Borromean windows of ABCD and its parts, in hollow wells

Particles move in the three-dimensional continuum at zero total momentum, with H = Σkᵢpᵢ² + gΣxᵢⱼ v(rᵢⱼ), p = −i∇ and v(r) = −r exp(−r). Here k = ħ²/2m is 1/3 for A, 1/2 for B, 1 for C and 1/4 for D, and x is 1 for AB, 1.1 for AC, 0.59 for AD, 1.8 for BC, 0.9 for BD and 0.75 for CD. For ABC, ABD, ACD, BCD and ABCD, numbered as written, bound the critical g above which H has negative spectrum. Which can be bound while none of their parts is?

Bounds are rounded outwards (lower ones down, upper ones up), which can only narrow a proved window. The table's ratios come from the printed bounds, and are also rounded outwards.

Counting nodes at zero energy shows that p² + gv first binds at g₀ ∈ [0.67668, 0.67669]. So a pair binds at g₀(kᵢ + kⱼ)/x, which is in [0.5639, 0.5640] for AB, [0.8202, 0.8203] for AC, [0.6690, 0.6691] for AD, [0.5639, 0.5640] for BC, [0.5639, 0.5640] for BD and [1.1278, 1.1279] for CD.
If the kinetic energy T is at least Σaᵢⱼpᵢⱼ², with each pᵢⱼ conjugate to rᵢⱼ, then H ≥ 0 for g ≤ g₀ min(a/x). The naive shares (kᵢ + kⱼ)/(number of bodies − 1) drop each pair's overall motion, and Hall and Post's (kᵢ + kⱼ)(mᵢ + mⱼ)/Σm do not. Better still, take a simplex with squared edges Dᵢⱼ, put (Dⱼₗ − Dᵢₗ)/2Dᵢⱼ of each spectator's pₗ into pᵢⱼ, match T whenever pᵢ = −pⱼ and the rest vanish, and tune D until a is nearly proportional to x. Shares and their equations are exact rationals, used unrounded, and decimals of a/x are rounded down. In the other direction, a trial state has negative energy above g = ⟨T⟩/⟨−Σxv⟩.

ABC. For AB, AC and BC, the naive a/x = (5/12, 20/33, 5/12) gives 0.2819, and Hall and Post's (25/36, 0.8080, 5/12) gives 0.2819. Edges D₁₂ = 27, D₁₃ = 39 and D₂₃ = 37 give p₁₂ = (p₁ − p₂)/2 − (1/27)p₃, p₁₃ = (p₁ − p₃)/2 + (5/39)p₂ and p₂₃ = (p₂ − p₃)/2 + (6/37)p₁. Matching needs
a₁₂ + 0.1382 a₁₃ + 0.1141 a₂₃ ≈ 0.8333
0.2884 a₁₂ + a₁₃ + 0.4385 a₂₃ ≈ 1.333
0.2143 a₁₂ + 0.3946 a₁₃ + a₂₃ ≈ 1.5
so T ≈ 0.6145 p₁₂² + 0.6725 p₁₃² + 1.103 p₂₃². Now a/x ≥ (0.6144, 0.6114, 0.6127), and nothing binds up to 0.4137. A Gaussian with ⟨r²⟩ ≈ (27.0, 36.8, 34.5) has ⟨T⟩ ≤ 0.1642 and ⟨Σxv⟩ ≤ −0.2678, so its energy is negative from g = 0.6132.

ABD. For AB, AD and BD, the naive a/x = (5/12, 0.4943, 5/12) gives 0.2819, and Hall and Post's (0.4629, 0.7689, 5/9) gives 0.3132. Edges D₁₂ = 32, D₁₃ = 29 and D₂₃ = 30 give p₁₂ = (p₁ − p₂)/2 + (1/64)p₃, p₁₃ = (p₁ − p₃)/2 − (1/29)p₂ and p₂₃ = (p₂ − p₃)/2 − (1/20)p₁. Matching needs
a₁₂ + 0.2857 a₁₃ + 0.3025 a₂₃ ≈ 0.8333
0.2346 a₁₂ + a₁₃ + 0.2025 a₂₃ ≈ 0.5833
0.2659 a₁₂ + 0.2167 a₁₃ + a₂₃ ≈ 0.75
so T ≈ 0.5776 p₁₂² + 0.3420 p₁₃² + 0.5223 p₂₃². Now a/x ≥ (0.5776, 0.5797, 0.5803), and nothing binds up to 0.3908. A Gaussian with ⟨r²⟩ ≈ (33.8, 31.0, 32.1) has ⟨T⟩ ≤ 0.09987 and ⟨Σxv⟩ ≤ −0.1729, so its energy is negative from g = 0.5777.

ACD. For AC, AD and CD, the naive a/x = (20/33, 0.4943, 5/6) gives 0.3344, and Hall and Post's (20/33, 0.8651, 25/24) gives 0.4101. Edges D₁₂ = 38, D₁₃ = 20 and D₂₃ = 39 give p₁₂ = (p₁ − p₂)/2 + (1/4)p₃, p₁₃ = (p₁ − p₃)/2 + (1/40)p₂ and p₂₃ = (p₂ − p₃)/2 − (3/13)p₁. Matching needs
a₁₂ + 0.2256 a₁₃ + 0.5340 a₂₃ ≈ 1.333
(1/16) a₁₂ + a₁₃ + 0.0725 a₂₃ ≈ 0.5833
(9/16) a₁₂ + 0.2756 a₁₃ + a₂₃ ≈ 1.25
so T ≈ 0.8975 p₁₂² + 0.4829 p₁₃² + 0.6120 p₂₃². Now a/x ≥ (0.8159, 0.8184, 0.8160), and nothing binds up to 0.5521. A Gaussian with ⟨r²⟩ ≈ (37.7, 23.8, 39.5) has ⟨T⟩ ≤ 0.1345 and ⟨Σxv⟩ ≤ −0.1633, so its energy is negative from g = 0.8237.

BCD. For BC, BD and CD, the naive a/x = (5/12, 5/12, 5/6) gives 0.2819, and Hall and Post's (5/14, 5/7, 25/21) gives only 0.2416. Edges D₁₂ = 42, D₁₃ = 28 and D₂₃ = 45 give p₁₂ = (p₁ − p₂)/2 + (17/84)p₃, p₁₃ = (p₁ − p₃)/2 + (3/56)p₂ and p₂₃ = (p₂ − p₃)/2 − (7/45)p₁. Matching needs
a₁₂ + 0.1993 a₁₃ + 0.4298 a₂₃ ≈ 1.5
0.0886 a₁₂ + a₁₃ + 0.1186 a₂₃ ≈ 0.75
0.4933 a₁₂ + 0.3064 a₁₃ + a₂₃ ≈ 1.25
so T ≈ 1.171 p₁₂² + 0.5879 p₁₃² + 0.4919 p₂₃². Now a/x ≥ (0.6507, 0.6531, 0.6559), and nothing binds up to 0.4403. A Gaussian with ⟨r²⟩ ≈ (35.1, 26.3, 38.9) has ⟨T⟩ ≤ 0.1540 and ⟨Σxv⟩ ≤ −0.2356, so its energy is negative from g = 0.6537.

ABCD. For AB, AC, AD, BC, BD and CD, the naive a/x = (5/18, 0.4040, 0.3295, 5/18, 5/18, 5/9) gives 0.1879, and Hall and Post's (5/12, 16/33, 0.6920, 1/4, 1/2, 5/6) gives only 0.1691. Edges D₁₂ = 51, D₁₃ = 80, D₁₄ = 48, D₂₃ = 78, D₂₄ = 49 and D₃₄ = 80 give p₁₂ = (p₁ − p₂)/2 − (1/51)p₃ + (1/102)p₄, p₁₃ = (p₁ − p₃)/2 + (27/160)p₂ + (1/5)p₄, p₁₄ = (p₁ − p₄)/2 − (1/48)p₂, p₂₃ = (p₂ − p₃)/2 + (29/156)p₁ + (31/156)p₄, p₂₄ = (p₂ − p₄)/2 − (3/98)p₁ + (1/49)p₃ and p₃₄ = (p₃ − p₄)/2 − (1/5)p₁ − (29/160)p₂. Matching needs
a₁₂ + 0.1097 a₁₃ + 0.2713 a₁₄ + 0.0987 a₂₃ + 0.2815 a₂₄ + 0.00035 a₃₄ ≈ 0.8333
0.2700 a₁₂ + a₁₃ + (1/4) a₁₄ + 0.4705 a₂₃ + 0.0026 a₂₄ + 0.49 a₃₄ ≈ 1.333
0.2403 a₁₂ + 0.09 a₁₃ + a₁₄ + 0.00016 a₂₃ + 0.2203 a₂₄ + 0.09 a₃₄ ≈ 0.5833
0.2308 a₁₂ + 0.4472 a₁₃ + 0.00043 a₁₄ + a₂₃ + 0.2300 a₂₄ + 0.4641 a₃₄ ≈ 1.5
0.2599 a₁₂ + 0.00098 a₁₃ + 0.2296 a₁₄ + 0.0908 a₂₃ + a₂₄ + 0.1016 a₃₄ ≈ 0.75
0.00087 a₁₂ + 0.49 a₁₃ + (1/4) a₁₄ + 0.4882 a₂₃ + 0.2708 a₂₄ + a₃₄ ≈ 1.25
so T ≈ 0.4858 p₁₂² + 0.5368 p₁₃² + 0.2880 p₁₄² + 0.8758 p₂₃² + 0.4402 p₂₄² + 0.3678 p₃₄². Now a/x ≥ (0.4858, 0.4879, 0.4882, 0.4865, 0.4891, 0.4903), and nothing binds up to 0.3287. A Gaussian with ⟨r²⟩ ≈ (27.7, 39.7, 26.5, 38.2, 27.0, 40.2) has ⟨T⟩ ≤ 0.2035 and ⟨Σxv⟩ ≤ −0.4159, so its energy is negative from g = 0.4894.

Sums of correlated Gaussians (their number and time in brackets) give upper bounds. The last column is the critical g relative to the g at which one of the cluster's pairs first binds, so it is at most 1.
cluster | critical g ≥ | ≤, small basis | ≤, large basis | ratio
ABC | 0.4137 | 0.4998 (8, 0.2 s) | 0.4922 (32, 1 s) | [0.733, 0.873]
ABD | 0.3908 | 0.4733 (8, 0.1 s) | 0.4676 (32, 1.0 s) | [0.692, 0.830]
ACD | 0.5521 | 0.6629 (8, 0.2 s) | 0.6531 (32, 1.0 s) | [0.825, 0.977]
BCD | 0.4403 | 0.5255 (8, 0.2 s) | 0.5172 (32, 1.0 s) | [0.780, 0.918]
ABCD | 0.3287 | 0.4224 (10, 0.3 s) | 0.4159 (48, 4.8 s) | [0.582, 0.738]
ABC is bound with no bound part for 0.4922 < g ≤ 0.5639. ABD is bound with no bound part for 0.4676 < g ≤ 0.5639. ACD is bound with no bound part for 0.6531 < g ≤ 0.6690. BCD is bound with no bound part for 0.5172 < g ≤ 0.5639. ABCD has negative spectrum before any pair does, but ABD is only excluded up to 0.3908, so which of them binds first is undecided.